Dicke model of 2 + 5 qubits with a diamagnetic term and a direct dipole coupling

Qubits with Pauli matrices X, Y, Z form groups of N = 2 and 5, and Σₛ sums over group s. They couple to an untruncated mode through q = a + a† and yₛ = ΣₛXᵢ/√Nₛ. In units of a's quantum,
H = a†a + 0.5Σ₁Zᵢ + 2Σ₂Zᵢ + 0.25q² + 0.4qy₁ + 0.4qy₂ + 0.5y₂².
Enclose the ground energy E over all spin sectors, and ⟨q²⟩.

Bounds and percentage ranges are rounded outwards (lower ends down, upper ends up), and product states' energies are rounded up. Gaps and percentage errors come from the printed numbers.

With |A|² = A†A, a†a = |a − a†|²/4 + q²/4 − 1/2, so the commuting coordinates x = (q, y₁, y₂) have the potential xᵀKx/4, with K = [2, 0.8, 0.8; 0.8, 0, 0; 0.8, 0, 2]. The qubits' splittings are Δ = 1, 4. If each group were an oscillator (Holstein–Primakoff), the squared frequencies would be the eigenvalues of diag(1, 1, 4)(K + diag(0, 1, 4)), so z³ − 27z² + 70.8z − 30.08 = 0 and z ≈ 0.530, 2.35, 24.1. The unrounded roots estimate E as (Σ√z − 6)/2 − 11 ≈ −10.41348. A product state with ⟨X⟩ = 0, 0, and each mode in its best Gaussian state, gives E ≤ −10.29289. Ritz's method on 558 permutation-symmetric states about it gives E ≤ −10.40408, a gain of C ≈ 0.111.

From below, subtract |A|²/4 for one operator A on each mode and each qubit, as if the ground state were a Gaussian in x.
For a: A = (a − a†) + 1.347q + 0.35y₁ + 0.132y₂. Its commutator leaves (1.347 − 1)/2 = 0.1735.
For a qubit of group 1: A = −icY + 1.044(X − y₁/√2) + (0.337q + 0.982y₁ − 0.007y₂)/√2. Its own X has the weight 1.044 + (0.982 − 1.044)/2 = 1.013, so c = 1/1.013 ≈ 0.987167 makes the commutator supply 0.5Z. In the sum over the group, Σ(X − y/√N)² = N − y² and its cross terms cancel, so the group costs 2(c² + 1.044²)/4 ≤ 1.03222.
For a qubit of group 2: A = −icY + 1.913(X − y₂/√5) + (0.262q − 0.016y₁ + 2.374y₂)/√5. Its own X has the weight 1.913 + (2.374 − 1.913)/5 = 2.0052, so c = 4/2.0052 ≈ 1.9948135, and the cost is 5(c² + 1.913²)/4 ≤ 9.54857.
Let W's rows be the linear forms in x that end each A. What is left of K is
K + diag(0, 1.044², 1.913²) − WᵀW = [0.003378, 0.001808, 0.002567; 0.001808, 0.002856, −0.001342; 0.002567, −0.001342, 0.00622].
That is positive semidefinite, with the nonzero pivots 0.0034, 0.0019, 3.6e-4, so E ≥ 0.1735 − 1.03222 − 9.54857 = −10.40729.

With more digits, and with parts of W left out:
restriction | lower bound | gap/C | time
no x in the mode's A (adiabatic) | −11.044 | 5.8 | 10 ms
W diagonal | −11.107 | 6.3 | 20 ms
no q in the qubits' A | −10.492 | 0.79 | 20 ms
no y in the mode's A | −10.477 | 0.66 | 20 ms
no restriction | −10.40490 | 0.0074 | 10 ms
The oscillator estimate is too low by 7.7% to 8.5% of C.

Re-optimized squares give H + 0.05q² ≥ −10.36502 and H − 0.05q² ≥ −10.44773. Subtracting E ≤ −10.40408 and dividing shows 0.7812 ≤ ⟨q²⟩ ≤ 0.873 in the ground state, where a's vacuum has 1.

With one thing changed, and C taken afresh in each row:
change | product state's ⟨X⟩ | its energy | oscillator estimate | E | gap/C
mode–qubit couplings × 0.25 | 0, 0 | −10.29289 | −10.34727 | [−10.34040, −10.34027] | 0.0027
× 0.5 | 0, 0 | −10.29289 | −10.35923 | [−10.35240, −10.35223] | 0.0029
× 0.75 | 0, 0 | −10.29289 | −10.38043 | [−10.37334, −10.37302] | 0.0040
× 1.5 | 0, 0 | −10.2928 | −10.5542 | [−10.5150, −10.5088] | 0.029
× 2 | 0.797, 0.148 | −10.423 | unstable | [−10.758, −10.718] | 0.14
each N × 4 | 0, 0 | −43.29289 | −43.41348 | [−43.41135, −43.41107] | 0.0024
each N × 20 | 0, 0 | −219.292893 | −219.413479 | [−219.413054, −219.412992] | 5.2e-4